The low levels of an electron and 7 charges in a centred octahedron

Centre 1 (charge 4) is at the origin; centres 2–7 (charge −0.1) are 4 from the origin along ±x, ±y and ±z. They are held fixed. An electron in ℝ³, at distances r₁, …, r₇ from them, has H = −½Δ − 4/r₁ + 0.1/r₂ + … + 0.1/r₇ in atomic units. Which levels lie below −0.5, and in what order?

Bounds are rounded outwards (lower ones down, upper ones up). Gaps come from the printed bounds.

The point group Oh makes the sites within {2–7} equivalent. Its 10 symmetry sectors are named here by a function that belongs to each, about the centroid, (s) being the invariant one; (x²−y²) is 2-fold, and (x,y,z) and (xy) are 3-fold. The second level of (s) is called 2(s). One s orbital on each of the 7 sites spans 2×(s), (x,y,z) and (x²−y²).

Charge 4 alone has shells at −8, −2 and −8/9, and the others add 0.150 at its site. First-order perturbation theory within each shell is uncertified, and its states, described in brackets, needn't resemble the true ones. Matched to each sector's levels by rank, it puts 1(s) (1s) near −7.850, 2(s) (2s) near −1.850, 1(x,y,z) (2p) near −1.850, 3(s) (3s) near −0.7452, 1(xy) (3d) near −0.7448, 2(x,y,z) (3p) near −0.7434 and 1(x²−y²) (3d) near −0.7345.

By Birman–Schwinger, the levels below −(1)²/2 are as many as the eigenvalues above 1 of Σ ZᵢPᵢₙ/n, where Zᵢ is site i's charge and Pᵢₙ projects on its shell n of Sturmians (hydrogen orbitals with exponent 1) in the inner product of −½Δ + 0.5. Past shell N, 0 ≤ 1/n ≤ 1/(N+1). The count is largest with 1/(N+1) for the charge 4 and 0 for the negative ones, and smallest the other way round. The larger count is finite once 4/(N+1) < 1, from N = 4 on. Interval arithmetic gives these numbers of levels in each sector, and of states in all:
N | (s) | (x,y,z) | (xy) | (x²−y²) | others | states | time
2 | ≥2 | ≥1 | ≥0 | ≥0 | ≥0 | ≥5 | 20 ms
3 | ≥3 | ≥2 | ≥1 | ≥1 | ≥0 | ≥14 | 30 ms
4 | 3 | 2 | 1 | 1 | 0 | 14 | 60 ms
So exactly 14 states, not counting spin, lie below −0.5.

Moving the exponent from 1 until a count changes encloses each level E.
level | N=4 (0.2 s) | N=8 (0.3 s) | N=15 (5.0 s) | functions | last gap/(−E)
1(s) | [−8.00, −7.52] | [−8.00, −7.73] | [−7.897, −7.818] | 274 | 1%
2(s) | [−1.95, −1.74] | [−1.876, −1.806] | [−1.867, −1.834] | 274 | 2%
3(s) | [−0.809, −0.693] | [−0.756, −0.723] | [−0.753, −0.736] | 274 | 2%
1(x,y,z) | [−1.99, −1.76] | [−1.898, −1.831] | [−1.859, −1.846] | 628 | 0.7%
2(x,y,z) | [−0.802, −0.693] | [−0.769, −0.728] | [−0.752, −0.740] | 628 | 2%
1(xy) | [−0.836, −0.712] | [−0.763, −0.740] | [−0.7467, −0.7446] | 544 | 0.3%
1(x²−y²) | [−0.826, −0.700] | [−0.753, −0.730] | [−0.7367, −0.7344] | 438 | 0.3%
Of 17 pairs of levels in different sectors, these columns order 10, 10 and 12. N = 15 proves 1(s) < (2(s), 1(x,y,z), overlapping) < (3(s), 2(x,y,z), 1(xy), 1(x²−y²), not fully ordered).

The counts are also what Lehmann's method needs. If (H−λ)(H+0.5) is negative on the span of m independent trial functions of a sector, the top m of its counted levels lie above λ. With Ritz's upper bounds, even-tempered s, p, d and f Gaussians of that symmetry give
1(s) in [−7.85032, −7.84998], 2(s) in [−1.85032, −1.84998] and 3(s) in [−0.74688, −0.74609] (96 functions, 21 s);
1(x,y,z) in [−1.85014, −1.84999] and 2(x,y,z) in [−0.74455, −0.74414] (113 functions, 109 s);
1(xy) in [−0.74566, −0.74503] (54 functions, 58 s);
1(x²−y²) in [−0.73540, −0.73492] (84 functions, 92 s).
Taking the better of each pair of bounds, 1(s) < (2(s), 1(x,y,z), overlapping) < 3(s) < 1(xy) < 2(x,y,z) < 1(x²−y²).

Among the pairs of levels in different sectors that the first-order estimate orders, these bounds confirm 16 and reverse none.

With all lengths times 1.5, N = 15 gives 1(s) in [−7.98, −7.84], 2(s) in [−1.916, −1.878], 1(x,y,z) in [−1.918, −1.892], 3(s) in [−0.795, −0.776], 1(xy) in [−0.7945, −0.7884], 2(x,y,z) in [−0.802, −0.782] and 1(x²−y²) in [−0.7925, −0.7864]. These enclosures don't show that any pair changes order.